Handy–Bessis bounds for the double well x⁸ + 8x⁴ − x²

A particle on the whole line has H = ½p² + V, with V = x⁸ + 8x⁴ − x² and ħ = m = 1. V has local minima of −0.0312 at x ≈ ±0.250; a local maximum of 0 at x = 0. Bound the lowest level, E₀.

Bounds, including derived ones, are rounded outwards (lower ones down, upper ones up). Widths come from the printed numbers.

The lowest state has no node, so μₜ = ∫xᵗψ dx are the moments of a positive measure. For a test function h, (H − E)h = R with
  R = −0.5h″ + (x⁸ + 8x⁴ − x² − E)h.
At E = E₀, ∫Rψ dx = 0. Taking h = xᵗ for even t gives
  μₜ₊₈ + 8μₜ₊₄ − μₜ₊₂ − Eμₜ − 0.5t(t − 1)μₜ₋₂ = 0
With μ₀ = 1, in terms of E, μ₂, μ₄ and μ₆,
  μ₈ = E + μ₂ − 8μ₄
  μ₁₀ = 1 + Eμ₂ + μ₄ − 8μ₆
  μ₁₂ = −8E − 2μ₂ + 64μ₄ + Eμ₄ + μ₆
  μ₁₄ = −8 + E + μ₂ − 8Eμ₂ − μ₄ + 64μ₆ + Eμ₆
  μ₁₆ = 1 + 64E + E² + 16μ₂ + 2Eμ₂ − 511μ₄ − 16Eμ₄ + 12μ₆

Their Hankel matrix must be positive. For instance,
  μ₄μ₈ − μ₆² = Eμ₄ + μ₂μ₄ − 8μ₄² − μ₆² ≥ 0
  μ₆μ₁₀ − μ₈² = −E² − 2Eμ₂ + 16Eμ₄ + μ₆ − μ₂² + 16μ₂μ₄ + Eμ₂μ₆ − 64μ₄² + μ₄μ₆ − 8μ₆² ≥ 0
Where that fails, some h has R > 0, which the integral above forbids at E₀. At E = 0.9,
  h = x⁴ − 3x² + 2.7
  h″ = 12x² − 6
  R = x¹² − 3x¹⁰ + 10.7x⁸ − 25x⁶ + 23.7x⁴ − 6x² + 0.57
R is positive, with minimum 0.12 at x ≈ ±0.408. As h > 0 too, the local energy E + R/h exceeds E, and E₀ > 0.9 (Barta).
At E = 1.5,
  h = x⁶ − 7x⁴ + 16x² − 11
  h″ = 30x⁴ − 84x² + 32
  R = x¹⁴ − 7x¹² + 24x¹⁰ − 68x⁸ + 133.5x⁶ − 108.5x⁴ + 29x² + 0.5
R is positive, with minimum 0.34 at x ≈ ±0.811. Here h changes sign at x ≈ ±1.12. Kept only where h < 0, so that hR < 0, the test function is a trial state of energy below E, so E₀ < 1.5.
The table has the best bounds found as more moments are used, each with an exactly checked h. Diagonalization guides the search for E. The interval's width is relative to the first excitation energy, E₁ − E₀ ≈ 3.34.

moments up to | largest parity block | E₀ | width | seconds
x⁸ | 3 | ≥ −0.1 | — | 0.02
x¹⁰ | 3 | ≥ −0.1 | — | 0.02
x¹² | 4 | ≥ 1.01 | — | 0.02
x¹⁴ | 4 | [1.01, 1.43] | 0.13 | 0.03
x¹⁶ | 5 | [1.01, 1.33] | 0.096 | 0.02
x²⁰ | 6 | [1.193, 1.2179] | 0.0075 | 0.03
x²⁴ | 7 | [1.2153, 1.2178] | 7.5×10⁻⁴ | 0.04
x²⁸ | 8 | [1.215962, 1.21612] | 4.7×10⁻⁵ | 0.05
x³² | 9 | [1.2159795, 1.2159838] | 1.3×10⁻⁶ | 0.06
x⁴⁰ | 11 | [1.21598021, 1.21598033] | 3.6×10⁻⁸ | 0.09

Any positive factor may multiply both the measure and the test function, which changes the recursion. With moments up to x¹⁶, and factors scaled to the diagonalized state's size:

factor | E₀ | width
exp(−0.7x²) | [1.13, 1.224] | 0.028
exp(−2x²) | [1.2118, 1.247] | 0.011
exp(−4x²) | [1.203, 1.262] | 0.018
exp(−x⁴) | [1.206, 1.30] | 0.028
exp(−2x⁴) | ≤ 1.48 | —
exp(−6x⁴) | ≤ 2.0 | —

With the factor exp(−2x²),
  R = −0.5h″ + 4xh′ + (x⁸ + 8x⁴ − 9x² + 2 − E)h
  μₜ₊₈ + 8μₜ₊₄ − 9μₜ₊₂ + [2(2t + 1) − E]μₜ − 0.5t(t − 1)μₜ₋₂ = 0
At E = 1.21,
  h = x⁸ − 2.6x⁶ − 2.2x⁴ + 5.2x² + 6.6
  h′ = 8x⁷ − 15.6x⁵ − 8.8x³ + 10.4x
  h″ = 56x⁶ − 78x⁴ − 26.4x² + 10.4
  R = x¹⁶ − 2.6x¹⁴ + 5.8x¹² − 24.6x¹⁰ + 45.19x⁸ − 31.054x⁶ + 8.062x⁴ − 0.492x² + 0.014
R is positive, with minimum 0.0053 at x ≈ ±0.196. Also h > 0, so E₀ > 1.21.
At E = 1.26,
  h = x⁶ + 2x⁴ − 3.4x² − 4.4
  h′ = 6x⁵ + 8x³ − 6.8x
  h″ = 30x⁴ + 24x² − 6.8
  R = x¹⁴ + 2x¹² + 4.6x¹⁰ + 2.6x⁸ − 20.46x⁶ + 13.88x⁴ − 2.116x² + 0.144
R is positive, with minimum 0.051 at x ≈ ±0.310. Here h changes sign at x ≈ ±1.29, so E₀ < 1.26.

moments up to | E₀ with this factor | width | seconds
x⁸ | ≥ −0.5 | — | 0.01
x¹⁰ | [1.00, 2.5] | 0.45 | 0.02
x¹² | [1.00, 1.30] | 0.090 | 0.02
x¹⁴ | [1.12, 1.247] | 0.038 | 0.02
x¹⁶ | [1.2118, 1.247] | 0.011 | 0.02
x²⁰ | [1.2136, 1.21623] | 7.9×10⁻⁴ | 0.03
x²⁴ | [1.215961, 1.21616] | 6.0×10⁻⁵ | 0.04
x²⁸ | [1.215964, 1.2159820] | 5.4×10⁻⁶ | 0.05
x³² | [1.21598017, 1.2159819] | 5.2×10⁻⁷ | 0.06
x⁴⁰ | [1.21598031, 1.21598034] | 9.0×10⁻⁹ | 0.09

Together, these bounds put E₀ in [1.21598031, 1.21598033].

Perturbation theory about the oscillator 8x², whose lowest state is exp(−2x²), multiplies that state by 1 + h₁ + h₂ + …, with
  h₁ = (8901x² − 6564x⁴ − 448x⁶ − 384x⁸)/12288
  h₂ = (140876820x² + 372700629x⁴ − 575737848x⁶ + 304981488x⁸ + 30476544x¹⁰ + 41337856x¹² + 3588096x¹⁴ + 1032192x¹⁶)/2113929216
Its partial sums, of the terms as rounded, compare with the best bounds on E₀ as follows.

order | energy term | sum | (sum − nearer bound)/(E₁ − E₀)
0 and 1 | 5225/4096 ≈ 1.27563 | 1.27563 | 0.018
2 | ≈ −0.06664 | 1.20899 | −0.0021
3 | ≈ 0.04177 | 1.25076 | 0.010
4 | ≈ −0.22591 | 1.02485 | −0.057
5 | ≈ 1.92613 | 2.95098 | 0.52
6 | ≈ −27.10287 | −24.15189 | −7.6

Let E* be the lowest level for odd states. With test functions x exp(−2x²) h,
  R = −0.5h″ + (4x − x⁻¹)h′ + (x⁸ + 8x⁴ − 9x² + 6 − E)h
  μₜ₊₈ + 8μₜ₊₄ − 9μₜ₊₂ + [2(2t + 3) − E]μₜ − 0.5t(t + 1)μₜ₋₂ = 0
  μ₈ = −6 + E + 9μ₂ − 8μ₄
  μ₁₀ = 3 − 14μ₂ + Eμ₂ + 9μ₄ − 8μ₆
  μ₁₂ = 48 − 8E − 62μ₂ + 42μ₄ + Eμ₄ + 9μ₆
At E = 4.3,
  h = x⁶ − 5x⁴ + 5x² + 9
  h′ = 6x⁵ − 20x³ + 10x
  h″ = 30x⁴ − 60x² + 10
  R = x¹⁴ − 5x¹² + 13x¹⁰ − 40x⁸ + 110.7x⁶ − 82.5x⁴ + 17.5x² + 0.3
R is positive, with minimum 0.087 at x ≈ ±0.694. Also h > 0, so E* > 4.3.
At E = 4.7,
  h = x⁴ − 0.8x² − 1.6
  h′ = 4x³ − 1.6x
  h″ = 12x² − 1.6
  R = x¹² − 0.8x¹⁰ + 6.4x⁸ − 15.4x⁶ + 11.7x⁴ − 3.04x² + 0.32
R is positive, with minimum 0.067 at x ≈ ±0.448. Here h changes sign at x ≈ ±1.31, so E* < 4.7.
Moments up to x⁴⁰ put E* in [4.55638220, 4.55638226], and E* − E₀ in [3.34040187, 3.34040195].